A particle in a convex octagon

The vertices are A(4, 0), B(8, 1), C(9, 2), D(9, 5), E(4, 8), F(1, 7), G(0, 3) and H(0, 2). Bound the lowest eigenvalue λ of the continuum −∇² with hard walls.

Bounds are rounded outwards (lower ones down, upper ones up), and mean energies are rounded up. Gaps and errors come from the printed bounds.

Each side has a linear function d that vanishes on it, and a point's distance from it is d/|∇d|.

side | function | length | value at (4, 4) | length/distance
AB | d₁ = 4y + 4 − x | √17 | 16 | 17/16
BC | d₂ = y + 7 − x | √2 | 7 | 2/7
CD | d₃ = 9 − x | 3 | 5 | 3/5
DE | d₄ = 52 − 3x − 5y | √34 | 20 | 17/10
EF | d₅ = x + 20 − 3y | √10 | 12 | 5/6
FG | d₆ = 4x + 3 − y | √17 | 15 | 17/15
GH | d₇ = x | 1 | 4 | 1/4
HA | d₈ = x + 2y − 4 | 2√5 | 8 | 5/4

The area is S = 52.5, the perimeter P = 27.1258, and the last column adds up to Q = 7.1149. As 9d₄ + d₆ + 23d₈ = 379, the inradius is R ≤ 379/(9√34 + √17 + 23√5) ≤ 3.509. With j = 2.4048255… the first zero of J₀, the classical inequalities for convex regions give:

name | inequality | bound
Hersch | λ ≥ (π/2R)² | 0.2003
Makai | λ ≥ (πP/4S)² | 0.1646
Faber–Krahn | λ ≥ πj²/S | 0.3460
Pólya–Szegő | λ ≤ j²Q/2S | 0.3919
Pólya | λ ≤ (πP/2S)² | 0.6587

Next, |∇ψ|² = (3/35)(∂xψ − 2∂yψ)² + (5/77)(2∂xψ + 3∂yψ)² + (4/55)(3∂xψ − ∂yψ)². The longest chords in these directions are (32/9)×(1, −2) (between E and (68/9, 8/9)), 2×(2, 3) (between H and E) and (37/13)×(3, −1) (between C and (6/13, 63/13)). On a chord t×v, the squared derivative along v costs at least π²/t², so λ ≥ π²(243/35840 + 5/308 + 676/75295) ≥ 0.3157.

Barta's bound is the infimum of −∇²φ/φ for a positive φ. With φ = d₁^0.5 d₂^0.4 d₃^0.6 d₄^0.7 d₅^0.5 d₆^0.7 d₇^0.3 d₈^0.6 that ratio is

4.25/d₁² + 0.48/d₂² + 0.24/d₃² + 7.14/d₄² + 2.5/d₅² + 3.57/d₆² + 0.21/d₇² + 1.2/d₈² − 2/(d₁d₂) − 0.6/(d₁d₃) + 11.9/(d₁d₄) + 6.5/(d₁d₅) + 5.6/(d₁d₆) + 0.3/(d₁d₇) − 4.2/(d₁d₈) − 0.48/(d₂d₃) + 1.12/(d₂d₄) + 1.6/(d₂d₅) + 2.8/(d₂d₆) + 0.24/(d₂d₇) − 0.48/(d₂d₈) − 2.52/(d₃d₄) + 0.6/(d₃d₅) + 3.36/(d₃d₆) + 0.36/(d₃d₇) + 0.72/(d₃d₈) − 8.4/(d₄d₅) + 6.86/(d₄d₆) + 1.26/(d₄d₇) + 10.92/(d₄d₈) − 4.9/(d₅d₆) − 0.3/(d₅d₇) + 3/(d₅d₈) − 1.68/(d₆d₇) − 1.68/(d₆d₈) − 0.36/(d₇d₈).

Exact Bernstein coefficients on 23 triangles show it to be at least 0.28. At (4.2, 3.7), where d = (14.6, 6.5, 4.8, 20.9, 13.1, 16.1, 4.2, 7.6), it is 0.2807. This bound is below Faber–Krahn's.

Crouzeix–Raviart elements prove λ₂ ≥ 0.806, so Temple's bound is mean − variance/(0.806 − mean). The trial states are d₁d₂d₃d₄d₅d₆d₇d₈ times a polynomial. The mean energy and variance below belong to the polynomial that is best for Temple, and Rayleigh's upper bound has its own.

degree | terms | mean | variance | Temple | Rayleigh | gap/Rayleigh | time
0 | 1 | 0.4169 | 0.08083 | 0.2091 | 0.4169 | 50% | 9 ms
1 | 3 | 0.41701 | 0.08065 | 0.2096 | 0.4035 | 48% | 10 ms
2 | 6 | 0.39803 | 0.07085 | 0.2243 | 0.3782 | 41% | 10 ms
4 | 15 | 0.39223 | 0.0541 | 0.2614 | 0.3701 | 29% | 20 ms
6 | 28 | 0.3865 | 0.0414 | 0.2878 | 0.3679 | 22% | 30 ms
8 | 45 | 0.3826 | 0.0339 | 0.3025 | 0.36705 | 18% | 60 ms

Lehmann–Goerisch with 1141 quintic finite-element functions gives 0.3663710 ≤ λ ≤ 0.3663715. Measured from the latter, Temple's error at degree 8 is about 94 times Rayleigh's. At G, with 166.0°, ψ grows as r^1.08, but these polynomials as r².